⁶²Zn in Elliott's model with spin–orbit coupling and pairing: Casimir bounds

⁶²Zn is modelled as ten protons and twelve neutrons in the pf shell, a finite basis of ten oscillator orbitals, outside ⁴⁰Ca. In MeV,
H = −0.02 Q·Q − 0.5 Σl·s − 0.4 P,
where Q = Σ √(16π/5) r²Y₂ is Elliott's quadrupole operator within the shell (oscillator length 1), Σl·s is the spin–orbit coupling, and P is isovector pairing, which has the eigenvalue 10 on one fully coherent L = S = 0 pair. Bound the ground-state energy E.

Bounds are rounded outwards (lower ones down, upper ones up). Gaps come from the printed numbers.

E is at least the sum of the terms' separate minima, which group theory bounds. Q·Q = 4C − 3L(L + 1) ≤ 4C, with the SU(3) Casimir C = λ² + μ² + λμ + 3λ + 3μ. The orbital symmetry is a Young diagram of 22 boxes, with at most four columns (for the four spin–isospin states), the first two holding at least 12. Its greatest C comes from giving its rows to orbitals (n_z, n_x, n_y) in an extreme order, with λ = Σ(n_z − n_x) and μ = Σ(n_x − n_y). For [4 4 4 4 4 2],
4·(3,0,0) + 4·(2,1,0) + 4·(1,2,0) + 4·(2,0,1) + 4·(0,3,0) + 2·(1,1,1) = (34, 26, 6), so (λ, μ) = (8, 20) and C = 708.
Another order gives 4·(3,0,0) + 4·(2,1,0) + 4·(2,0,1) + 4·(1,2,0) + 4·(1,1,1) + 2·(0,3,0) = (36, 22, 8), so (λ, μ) = (14, 14) and C = 672.
Another order gives 4·(3,0,0) + 4·(2,1,0) + 4·(2,0,1) + 4·(1,2,0) + 4·(1,1,1) + 2·(1,0,2) = (38, 16, 12), so (λ, μ) = (22, 4) and C = 666.
The best eight of the 53 diagrams are:
diagram | quanta | (λ, μ) | C | −0.08 C
[4 4 4 4 4 2] | (34, 26, 6) | (8, 20) | 708 | −56.64
[4 4 4 4 4 1 1] | 4·(3,0,0) + 4·(2,1,0) + 4·(1,2,0) + 4·(2,0,1) + 4·(0,3,0) + (1,1,1) + (0,2,1) = (33, 27, 6) | (6, 21) | 684 | −54.72
[4 4 4 4 3 3] | 4·(3,0,0) + 4·(2,1,0) + 4·(1,2,0) + 4·(0,3,0) + 3·(2,0,1) + 3·(1,1,1) = (33, 27, 6) | (6, 21) | 684 | −54.72
[4 4 4 4 3 2 1] | 4·(3,0,0) + 4·(2,1,0) + 4·(1,2,0) + 4·(0,3,0) + 3·(2,0,1) + 2·(1,1,1) + (0,2,1) = (32, 28, 6) | (4, 22) | 666 | −53.28
[4 4 4 4 2 2 2] | 4·(3,0,0) + 4·(2,1,0) + 4·(1,2,0) + 4·(0,3,0) + 2·(2,0,1) + 2·(1,1,1) + 2·(0,2,1) = (30, 30, 6) | (0, 24) | 648 | −51.84
[4 4 4 3 3 3 1] | 4·(3,0,0) + 4·(2,1,0) + 4·(1,2,0) + 3·(2,0,1) + 3·(0,3,0) + 3·(1,1,1) + (0,2,1) = (33, 26, 7) | (7, 19) | 621 | −49.68
[4 4 4 4 3 1 1 1] | 4·(3,0,0) + 4·(2,1,0) + 4·(1,2,0) + 4·(0,3,0) + 3·(2,0,1) + (1,1,1) + (0,2,1) + (1,0,2) = (32, 27, 7) | (5, 20) | 600 | −48
[4 4 4 3 3 2 2] | 4·(3,0,0) + 4·(2,1,0) + 4·(1,2,0) + 3·(2,0,1) + 3·(0,3,0) + 2·(1,1,1) + 2·(0,2,1) = (32, 27, 7) | (5, 20) | 600 | −48

Next, l·s is 3/2 in f7/2, 1/2 in p3/2, −1 in p1/2 and −2 in f5/2. Filling in that order with protons and with neutrons, Σl·s ≤ [8·(3/2) + 2·(1/2)] + [8·(3/2) + 4·(1/2)] = 27. The SO(5) quasi-spin Casimir gives P = (22 − v)(24 − v)/8 + [t(t + 1) − T(T + 1)]/2, when v nucleons of isospin t are unpaired. For T ≥ 1, its greatest values are 65 at (v, t, T) = (0, 0, 1), 60 at (0, 0, 3), 55 at (2, 1, 1), 53 at (2, 1, 2) and 52 at (2, 0, 2). Together, E ≥ −56.64 − 0.5·27 − 0.4·65 = −96.14 MeV.

The density-matrix conditions DQG (⟨O†O⟩ ≥ 0 for O quadratic in the nucleon operators) and T1, T2 (⟨O†O + OO†⟩ ≥ 0 for cubic O), averaged over isospin with ⟨T²⟩ ≥ 2, treat the terms together. The caps Q·Q ≤ 2832, Σl·s ≤ 27 and P ≤ 65 can be added to them. Gaps to the best upper bound are shares of the quadrupole energy's cap, 56.64 MeV, and the relaxations' means are uncertified.
method | bound | gap | ⟨Q·Q⟩ | ⟨Σl·s⟩ | ⟨P⟩ | time
separate minima | ≥ −96.14 | 63% | – | – | – | –
DQG | ≥ −119.89 | 105% | 4722.91 | 0.00 | 63.56 | 0.3 s
DQG, caps | ≥ −85.79 | 45% | 2832.00 | 10.89 | 59.26 | 0.3 s
DQG, T1, T2 | ≥ −74.62 | 25% | 2776.69 | 4.86 | 41.64 | 31 s
DQG, T1, T2, caps | ≥ −74.62 | 25% | 2776.69 | 4.86 | 41.64 | 29 s
Hartree–Fock | ≤ −60.56 | – | 2629.39 | 3.15 | 15.99 | 0.3 s

The DQG optimum exceeds Q·Q's cap by 1890.91. Adding one cap alone raises its bound to −85.79 for Q·Q, and the others change nothing to these digits. With T1 and T2, the caps add nothing to these digits. In the best trial state, the terms fall short of their caps by 0.02·(2832 − 2629.39) ≈ 4.05 MeV (Q·Q), 0.5·(27 − 3.15) ≈ 11.93 MeV (Σl·s) and 0.4·(65 − 15.99) ≈ 19.60 MeV (P). In all, −74.62 ≤ E ≤ −60.56 MeV, with the lower bound from the row for DQG, T1 and T2, whose own certificate isn't printed. Since no other term can pass its cap, the ground state has ⟨Q·Q⟩ ≥ (60.56 − 0.5·27 − 0.4·65)/0.02 ≥ 1053.